Free energy of the Blume–Capel model on the honeycomb lattice with two types of bond

The infinite honeycomb lattice has sites A to F in each cell (x,y). With a bare letter meaning cell 0, the bonds of type 1 are the translates of A–B, A–F(0,−1), B–E(1,−1), C–D(−1,0), C–E and D–F; those of type 2 are the translates of A–C, B–D and E–F. Each site has a spin σ = +1, 0 or −1. The Boltzmann weight has a factor 8^(σᵢσⱼ) for each bond of type 1, (5/6)^(σᵢσⱼ) for each bond of type 2 and (1/10)^(σᵢ²) for each site. Z sums these weights on a box of N sites with free boundaries. Bound p = lim (ln Z)/N, which is −βf per site.

Bounds are rounded outwards (lower ones down, upper ones up). Gaps and percentages come from the printed numbers.

Give the states +, 0, − independent probabilities (1/12, 5/6, 1/12) on every site. By Gibbs–Bogoliubov, p is at least any state's entropy plus its mean log weight, here 0.5661 + (1/6) ln(1/10), so p ≥ 0.1823.

Order the sites by y, then x, then letter, and write the weight as a product of one factor W per site, which depends on that site and on a few earlier ones, its shield. Summing over the last site turns its W into a number R(shield), and so on backwards, so each site multiplies Z by between min R and max R. Moving a positive factor from some sites in one W to their translates in another leaves p unchanged, and can make R more even. Each site is numbered 0, and its shield 1, 2, … is the first k of its list, but always includes those before the semicolon, with which it interacts.
A: F(0,−1); E(1,−1), D(−1,0), F(−1,0), F(1,−1), E(2,−1)
B: A, E(1,−1); F(1,−1), D(−1,0), E(2,−1), F(−1,0)
C: A, D(−1,0); F(−1,0), B, F(1,−1), E(2,−1)
D: B; C, F(1,−1), E(2,−1), F(−1,0), F(2,−1)
E: C; F(−1,0), D, E(−1,0), F(−2,0), F(1,−1)
F: E, D; F(1,−1), E(2,−1), F(−1,0), F(2,−1)
Shield states are listed up to reversing all spins.

With nothing moved, only the sites that interact with site 0 matter.
A: W = 8^(σ₀σ₁) · (1/10)^(σ₀²), so R(+) = 4/5 + 1 + 1/80 = 29/16, R(0) = 2×1/10 + 1 = 6/5.
B: W = 8^(σ₀σ₁ + σ₀σ₂) · (1/10)^(σ₀²), so R(++) = 32/5 + 1 + 1/640 = 4737/640, R(+0) = R(0+) = 4/5 + 1 + 1/80 = 29/16, R(+−) = R(00) = 2×1/10 + 1 = 6/5.
C: W = 8^(σ₀σ₂) · (5/6)^(σ₀σ₁) · (1/10)^(σ₀²), so R(++) = 0.667 + 1 + 0.015 = 1.682, R(+0) = 0.083 + 1 + 0.120 = 1.203, R(+−) = 0.010 + 1 + 0.960 = 1.970, R(0+) = 0.800 + 1 + 0.013 = 1.813, R(00) = 2×0.100 + 1 = 1.200.
D: W = (5/6)^(σ₀σ₁) · (1/10)^(σ₀²), so R(+) = 1/12 + 1 + 3/25 = 361/300, R(0) = 2×1/10 + 1 = 6/5.
E: W = 8^(σ₀σ₁) · (1/10)^(σ₀²), so R(+) = 4/5 + 1 + 1/80 = 29/16, R(0) = 2×1/10 + 1 = 6/5.
F: W = 8^(σ₀σ₂) · (5/6)^(σ₀σ₁) · (1/10)^(σ₀²), so R(++) = 0.667 + 1 + 0.015 = 1.682, R(+0) = 0.083 + 1 + 0.120 = 1.203, R(+−) = 0.010 + 1 + 0.960 = 1.970, R(0+) = 0.800 + 1 + 0.013 = 1.813, R(00) = 2×0.100 + 1 = 1.200.
Hence, rounding outwards, 6/5 × 6/5 × 1.200 × 6/5 × 6/5 × 1.200 ≤ e^(6p) ≤ 29/16 × 4737/640 × 1.971 × 361/300 × 29/16 × 1.971, and 0.182 ≤ p ≤ 0.789.

At k = 1, move factors from 1 of A to 0 of F; 2 of C to 0 of D; 1 of E to 0 of C and 2 of F to 0 of D.
A: W = 8^(σ₀σ₁) · (1/10)^(σ₀²) · (2/3)^(σ₁²), so R(+) = 8/15 + 2/3 + 1/120 = 29/24, R(0) = 2×1/10 + 1 = 6/5.
B: W = 8^(σ₀σ₁ + σ₀σ₂) · (1/10)^(σ₀²), so R(++) = 32/5 + 1 + 1/640 = 4737/640, R(+0) = R(0+) = 4/5 + 1 + 1/80 = 29/16, R(+−) = R(00) = 2×1/10 + 1 = 6/5.
C: W = 8^(σ₀σ₂) · (5/6)^(σ₀σ₁) · (1/10)^(σ₀²) · (2/3)^(−σ₀² + σ₂²), so R(++) = 2×0.6667 + 0.0150 ≈ 1.348, R(+0) = 0.125 + 1 + 0.180 = 1.305, R(+−) = 0.010 + 0.667 + 0.960 = 1.637, R(0+) = 0.8000 + 0.6667 + 0.0125 ≈ 1.479, R(00) = 2×0.150 + 1 = 1.300.
D: W = (5/6)^(σ₀σ₁) · (1/10)^(σ₀²) · (3/2)^(2σ₀²), so R(+) = 3/16 + 1 + 27/100 = 583/400, R(0) = 2×9/40 + 1 = 29/20.
E: W = 8^(σ₀σ₁) · (1/10)^(σ₀²) · (2/3)^(σ₁²), so R(+) = 8/15 + 2/3 + 1/120 = 29/24, R(0) = 2×1/10 + 1 = 6/5.
F: W = 8^(σ₀σ₂) · (5/6)^(σ₀σ₁) · (1/10)^(σ₀²) · (3/2)^(σ₀² − σ₂²), so R(++) = 2×0.6667 + 0.0150 ≈ 1.348, R(+0) = 0.125 + 1 + 0.180 = 1.305, R(+−) = 0.010 + 0.667 + 0.960 = 1.637, R(0+) = 0.8000 + 0.6667 + 0.0125 ≈ 1.479, R(00) = 2×0.150 + 1 = 1.300.
Hence, rounding outwards, 6/5 × 6/5 × 1.300 × 29/20 × 6/5 × 1.300 ≤ e^(6p) ≤ 29/24 × 4737/640 × 1.638 × 583/400 × 29/24 × 1.638, and 0.240 ≤ p ≤ 0.624.

Next, arbitrary moved factors are optimized for each side separately, the lower one by a local search. The upper bound is then the Markov entropy decomposition, which replaces the entropy per site by that of a site given its shield. Gaps are relative to Δ = p + 0.4364, the gain over uniformly random states, which is 0.754 at the midpoint of the best bounds.
k | shield states | p ≥ | p ≤ | gap/Δ | time
1 | 21 | 0.248 | 0.385 | 18% | 0.1 s
2 | 30 | 0.282 | 0.347 | 8.6% | 0.2 s
3 | 84 | 0.3143 | 0.3209 | 0.88% | 0.2 s
4 | 246 | 0.3164 | 0.3187 | 0.31% | 0.4 s
5 | 732 | 0.31730 | 0.31780 | 0.066% | 0.9 s
6 | 2,190 | 0.31747 | 0.31762 | 0.020% | 10 s

The Bethe approximation, 0.3111, lies 0.84% of Δ below the best lower bound. At k = 4, the upper bound is 0.789 with nothing moved, 0.3844 with one-site factors, 0.3188 with pairs and 0.3187 with triples, as with all factors.

The local distribution that attains the k = 6 upper bound has, uncertified, ⟨σᵢσⱼ⟩ = 0.263 on type 1, ⟨σᵢσⱼ⟩ = −0.033 on type 2 and ⟨σᵢ²⟩ = 0.423, against 0, 0 and 0.167 in the product state. With the weight (1/10)^(σᵢ²) changed to w^(σᵢ²), w = 2/21 gives p ≤ 0.29761 and w = 21/200 gives p ≤ 0.33891. As p is convex in ln w, with slope ⟨σᵢ²⟩, chords to p ≥ 0.31747 prove 0.407 ≤ ⟨σᵢ²⟩ ≤ 0.440, averaged over sites.